Solvable potentials from below for a three-term power-law potential in three dimensions

(a) A particle in three dimensions has H = −∇² + V with V = r² + 9r − 4/r (ħ²/2m = 1). E₀ < E₁ < … are its levels among radial states. Bound the first levels from below, each by its own solvable potential, and enclose the spacing E₁ − E₀.
(b) As in (a), with V = 2r² + 9r − 4/r.
(c) As in (a), with V = 4r² + 9r − 4/r.

Bounds are rounded outwards (lower ones down, upper ones up). Percentages and bounds on E₁ − E₀ come from the rounded numbers as printed.

(a) Here ∇²ψ = ψ″ + 2ψ′/r, with weight r².

By the min–max principle, V ≥ V₀ + C everywhere puts each level at least C above the matching level of V₀. The best V₀ can differ for each n.

Level n = 0. The Coulomb potential V₀ = −5/r has levels eₙ = −25/(4(n + 1)²). Since
  r(V − V₀ − 6) = r³ + 9r² − 6r + 1 = 9(r − 1/3)² + r³ ≥ 0
min–max gives E₀ ≥ −25/4 + 6 = −1/4.

Level n = 1. The Coulomb potential V₀ = −10/r has levels eₙ = −25/(n + 1)². Since
  r(V − V₀ − 91/6) = r³ + 9r² − 91r/6 + 6 = (r − 3/4)²(r + 21/2) + r/48 + 3/32 ≥ 0
min–max gives E₁ ≥ −25/4 + 91/6 = 107/12.

Level n = 2. The Coulomb potential V₀ = −16/r has levels eₙ = −64/(n + 1)². Since
  r(V − V₀ − 109/5) = r³ + 9r² − 109r/5 + 12 = r(r − 1)² + 11(r − 57/55)² + 51/275 ≥ 0
min–max gives E₂ ≥ −64/9 + 109/5 = 661/45.

Upper bounds. The eigenvalues of H on any two-dimensional subspace, its Ritz values, lie above E₀ and E₁ in turn. Take φ = √r·e^(−3r) and the orthogonal χ = (r − 2/3)φ. Matrix elements are taken as (g, Hh) = ∫(g′h′ + Vgh). Averaging over the normalized φ², ⟨rⁿ⁺¹⟩/⟨rⁿ⟩ = (n + 4)/6, so ⟨1/r²⟩ = 6, ⟨1/r⟩ = 2, ⟨r⟩ = 2/3, ⟨r²⟩ = 5/9, ⟨r³⟩ = 5/9 and ⟨r⁴⟩ = 35/54. Then
  (φ, Hφ) = ⟨r² + 9r + 9 − 7/r + 1/(4r²)⟩ = 5/9 + 6 + 9 − 14 + 3/2 = 55/18
  (φ, Hχ) = ⟨r³ + 25r²/3 + 3r − 16 + 65/(12r) − 1/(6r²)⟩ = 5/9 + 125/27 + 2 − 16 + 65/6 − 1 = 55/54
  (χ, Hχ) = ⟨r⁴ + 23r³/3 − 23r²/9 − 21r + 235/12 − 37/(9r) + 1/(9r²)⟩ = 35/54 + 115/27 − 115/81 − 14 + 235/12 − 74/9 + 2/3 = 491/324
  ‖χ‖² = ⟨r² − 4r/3 + 4/9⟩ = 5/9 − 8/9 + 4/9 = 1/9
The Ritz values solve (E − 55/18)(E − 491/36) = 3025/324, so E₀ ≤ 601/72 − √((127/24)² + 3025/324) < 2.3 and E₁ ≤ 601/72 + √((127/24)² + 3025/324) < 14.5.

So −0.3 ≤ E₀ ≤ 2.3 and 8.9 ≤ E₁ ≤ 14.5, which gives 6.6 ≤ E₁ − E₀ ≤ 14.8. Numerically (not certified) the levels are 1.61, 13.77 and 22.53, so the lower bounds −0.3, 8.9 and 14.6 miss by 16%, 40% and 65% of the first spacing.

(b) Level n = 0. The Coulomb potential V₀ = −6/r has levels eₙ = −9/(n + 1)². Since
  r(V − V₀ − 53/6) = 2r³ + 9r² − 53r/6 + 2 = 2r(r − 1/2)² + 11(r − 14/33)² + 2/99 ≥ 0
min–max gives E₀ ≥ −9 + 53/6 = −1/6.

Level n = 1. The Coulomb potential V₀ = −10/r has levels eₙ = −25/(n + 1)². Since
  r(V − V₀ − 63/4) = 2r³ + 9r² − 63r/4 + 6 = 2r(r − 3/4)² + 12(r − 45/64)² + 69/1024 ≥ 0
min–max gives E₁ ≥ −25/4 + 63/4 = 19/2.

Level n = 2. The Coulomb potential V₀ = −18/r has levels eₙ = −81/(n + 1)². Since
  r(V − V₀ − 24) = 2r³ + 9r² − 24r + 14 = (r − 1)²(2r + 13) + 1 ≥ 0
min–max gives E₂ ≥ −9 + 24 = 15.

Upper bounds. Take φ = √r·e^(−7r/2) and the orthogonal χ = (r − 4/7)φ. Averaging over the normalized φ², ⟨rⁿ⁺¹⟩/⟨rⁿ⟩ = (n + 4)/7, so ⟨1/r²⟩ = 49/6, ⟨1/r⟩ = 7/3, ⟨r⟩ = 4/7, ⟨r²⟩ = 20/49, ⟨r³⟩ = 120/343 and ⟨r⁴⟩ = 120/343. Then
  (φ, Hφ) = ⟨2r² + 9r + 49/4 − 15/(2r) + 1/(4r²)⟩ = 40/49 + 36/7 + 49/4 − 35/2 + 49/24 = 3235/1176
  (φ, Hχ) = ⟨2r³ + 55r²/7 + 199r/28 − 18 + 141/(28r) − 1/(7r²)⟩ = 240/343 + 1100/343 + 199/49 − 18 + 47/4 − 7/6 = 2269/4116
  (χ, Hχ) = ⟨2r⁴ + 47r³/7 + 513r²/196 − 2505r/98 + 527/28 − 162/(49r) + 4/(49r²)⟩ = 240/343 + 5640/2401 + 2565/2401 − 5010/343 + 527/28 − 54/7 + 2/3 = 37007/28812
  ‖χ‖² = ⟨r² − 8r/7 + 16/49⟩ = 20/49 − 32/49 + 16/49 = 4/49
The Ritz values solve (E − 3235/1176)(E − 37007/2352) = 5148361/1382976, so E₀ ≤ 6211/672 − √((10179/1568)² + 5148361/1382976) < 2.5 and E₁ ≤ 6211/672 + √((10179/1568)² + 5148361/1382976) < 16.1.

So −0.2 ≤ E₀ ≤ 2.5 and 9.5 ≤ E₁ ≤ 16.1, which gives 7.0 ≤ E₁ − E₀ ≤ 16.3. Numerically (not certified) the levels are 1.91, 15.02 and 24.93, so the lower bounds −0.2, 9.5 and 15.0 miss by 16%, 42% and 76% of the first spacing.

(c) Level n = 0. The Coulomb potential V₀ = −6/r has levels eₙ = −9/(n + 1)². Since
  r(V − V₀ − 46/5) = 4r³ + 9r² − 46r/5 + 2 = (r − 2/5)²(4r + 121/10) + (1/10)(r − 4/5)² ≥ 0
min–max gives E₀ ≥ −9 + 46/5 = 1/5.

Level n = 1. The Coulomb potential V₀ = −12/r has levels eₙ = −36/(n + 1)². Since
  r(V − V₀ − 157/8) = 4r³ + 9r² − 157r/8 + 8 = 4r(r − 3/4)² + 15(r − 35/48)² + 19/768 ≥ 0
min–max gives E₁ ≥ −9 + 157/8 = 85/8.

Level n = 2. The Coulomb potential V₀ = −18/r has levels eₙ = −81/(n + 1)². Since
  r(V − V₀ − 134/5) = 4r³ + 9r² − 134r/5 + 14 = 4r(r − 1)² + 17(r − 77/85)² + 21/425 ≥ 0
min–max gives E₂ ≥ −9 + 134/5 = 89/5.

Upper bounds. Take φ = r e^(−4r) and the orthogonal χ = (r − 5/8)φ. Averaging over the normalized φ², ⟨rⁿ⁺¹⟩/⟨rⁿ⟩ = (n + 5)/8, so ⟨1/r²⟩ = 16/3, ⟨1/r⟩ = 2, ⟨r⟩ = 5/8, ⟨r²⟩ = 15/32, ⟨r³⟩ = 105/256 and ⟨r⁴⟩ = 105/256. Then
  (φ, Hφ) = ⟨4r² + 9r + 16 − 12/r + 1/r²⟩ = 15/8 + 45/8 + 16 − 24 + 16/3 = 29/6
  (φ, Hχ) = ⟨4r³ + 13r²/2 + 83r/8 − 26 + 19/(2r) − 5/(8r²)⟩ = 105/64 + 195/64 + 415/64 − 26 + 19 − 10/3 = 161/192
  (χ, Hχ) = ⟨4r⁴ + 4r³ + 101r²/16 − 2335r/64 + 121/4 − 115/(16r) + 25/(64r²)⟩ = 105/64 + 105/64 + 1515/512 − 11675/512 + 121/4 − 115/8 + 25/12 = 67/48
  ‖χ‖² = ⟨r² − 5r/4 + 25/64⟩ = 15/32 − 25/32 + 25/64 = 5/64
The Ritz values solve (E − 29/6)(E − 268/15) = 25921/2880, so E₀ ≤ 227/20 − √((391/60)² + 25921/2880) < 4.2 and E₁ ≤ 227/20 + √((391/60)² + 25921/2880) < 18.6.

So 0.2 ≤ E₀ ≤ 4.2 and 10.6 ≤ E₁ ≤ 18.6, which gives 6.4 ≤ E₁ − E₀ ≤ 18.4. Numerically (not certified) the levels are 2.47, 17.23 and 29.02, so the lower bounds 0.2, 10.6 and 17.8 miss by 15%, 45% and 76% of the first spacing.